The ground-state spin of Mn₁₀ as a sawtooth ring of 5 triangles

All 10 sites are Mn³⁺ (s = 2). H = Σ J Sᵢ·Sⱼ over 15 bonds (model values, cm⁻¹):
J = 6 on 1–3, 1–9, 3–5, 5–7, 7–9
J = 4 on 1–2, 1–10, 2–3, 3–4, 4–5, 5–6, 6–7, 7–8, 8–9, 9–10
Without diagonalizing, which total spin from 0 to 20 has the least energy E(S)? M is the total Sᶻ.

Bounds are rounded outwards (lower ones down, upper ones up). Differences and the percentage come from the printed bounds.

Lieb–Mattis fails on the loop 1–2–3–1, with its 3 antiferromagnetic bonds. A best collinear state turns 2, 5, 9 down and frustrates 1–3, 1–10, 3–4, 6–7, 7–8, for an energy −280 + 2×88 = −104 and |M| = 8. Others tie with it at |M| = 0 and 4.

S(A) sums the spins on the sites A, and a ⊗ b → c gives the sizes of two spins and of their sum. In a coupled state Sᵢ acts as gᵢS(A) (projection theorem), with g = 1 at first. Joining A to B adds the energy K times the product S(A)·S(B), where K = Σ J gᵢgⱼ over the bonds between them:
  Align S(1,4) to 4: g = 1/2.
  Align S(3,10) to 4: g = 1/2.
  Align S(5,9) to 4: g = 1/2.
  Align S(6,8) to 4: g = 1/2.
  S(1,4) with S(3,10), 4 ⊗ 4 → 4: product (20 − 20 − 20)/2 = −10, K = 6×(1/2)×(1/2) + 2×4×(1/2)×(1/2) = 3.5, energy −35; g scales by 1/2 and 1/2.
  S(1,3,4,10) with S₂, 4 ⊗ 2 → 2: product (6 − 20 − 6)/2 = −10, K = 2×4×(1/4) = 2, energy −20; g scales by (20 − 10)/6 = 5/3 and −2/3.
  S(1,2,3,4,10) with S(5,9), 2 ⊗ 4 → 2: product (6 − 6 − 20)/2 = −10, K = 2×6×(5/12)×(1/2) + 2×4×(5/12)×(1/2) = 25/6, energy −125/3; g scales by (6 − 10)/6 = −2/3 and 5/3.
  S(1…5,9,10) with S₇, 2 ⊗ 2 → 1: product (2 − 6 − 6)/2 = −5, K = 2×6×(5/6) = 10, energy −50; g scales by 1/2 and 1/2.
  S(1…5,7,9,10) with S(6,8), 1 ⊗ 4 → 3: product (12 − 2 − 20)/2 = −5, K = 2×4×(5/12)×(1/2) + 2×4×(1/2)×(1/2) = 11/3, energy −55/3.
So min E ≤ −35 − 20 − 125/3 − 50 − 55/3 = −165, with S = 3. A matrix-product state certifies E(0) ≤ −177.4. Any sector with a lower bound above that is out.

Split H − 16M into solvable pieces, whose minima add up to a lower bound. M′ is a piece's own M:
  S₁·S(3,9) is least at 2 ⊗ 4 → 2: −10; likewise S₃·S(1,5), S₅·S(3,7), S₇·S(5,9) and S₉·S(1,7)
  2 S(1,2,3)² − 8M′ is least at spin 1: 2×2 − 8×1 = −4; likewise S(1,9,10)², S(3,4,5)², S(5,6,7)² and S(7,8,9)²
Bonds in several pieces get their full J: 4 + 2×1 = 6 on 1–3 (and bonds equivalent by symmetry). The pieces' fields total 2×8 = 16 on 1, 3, 5, 7, 9; 8 on 2, 4, 6, 8, 10. The field missing on single spins costs at most 5×8×2 = 80. Subtract the squares' s(s+1) terms, 180. The sum is −5×10 − 5×4 − 80 − 180 = −330, so at M = S, E(S) ≥ −330 + 16S. That reaches −177.4 at S ≈ 9.54, and excludes S ≥ 10.

A moment bound minimizes ⟨H⟩ requiring only ⟨O†O⟩ ≥ 0 for spin polynomials O of a given degree (at degree 3, scalars and vectors on connected sites), and that S² acts as S(S+1) in the moments used. Optimality adds two facts about a sector's lowest state: ⟨[H, Sᵢ·Sⱼ×Sₖ]⟩ = 0, and ⟨[O, [H, O]]⟩ ≥ 0 for O = Σ c Sᵢ·Sⱼ. Certified bounds on E(S) (costs are for S = 0), with a dash where one wasn't run:
S | multiplets | degree 1 (7 moments, <0.1 s) ≥ | degree 2 (128, <0.1 s) ≥ | + optimality (128, 0.1 s) ≥ | + degree 3 (542, 0.4 s) ≥ | trial ≤
0 | 19,845 | −220.01 | −182.66 | −182.33 | −179.97 | −177.40
1 | 56,925 | −220.01 | −182.71 | −182.54 | −180.22 | −177.25
2 | 86,725 | −220.01 | −182.81 | −182.70 | −180.30 | −177.14
3 | 106,050 | −220.00 | −182.96 | −182.85 | −180.27 | −176.82
4 | 113,706 | −219.79 | −183.17 | −182.90 | −179.97 | −176.27
5 | 110,529 | −219.06 | −183.36 | −182.35 | −179.02 | −175.32
6 | 98,945 | −217.36 | −181.61 | −179.98 | −176.60 | −172.85
7 | 82,215 | −214.05 | −176.32 | – | – | –
8 | 63,645 | −208.39 | −167.56 | – | – | –
9 | 45,957 | −199.70 | −155.16 | – | – | –
The spins not listed are already excluded.

Degree 1 removes none; degree 2 removes S = 7, 8 and 9; optimality removes none; degree 3 removes S = 6. E(0) is enclosed to 2.57 cm⁻¹ (1.4% of 177.4). The bounds don't decide among S = 0 to 5. The trial energy for S = 1 is 0.15 cm⁻¹ above that for 0, and E(1) is enclosed to 2.97.

Uncertified, symmetrized ⟨Sᵢ·Sⱼ⟩ at S = 0 in the last relaxation (trial state in brackets), for one bond of each symmetry class: −2.05 (−1.81) on 1–2, −3.26 (−3.51) on 1–3.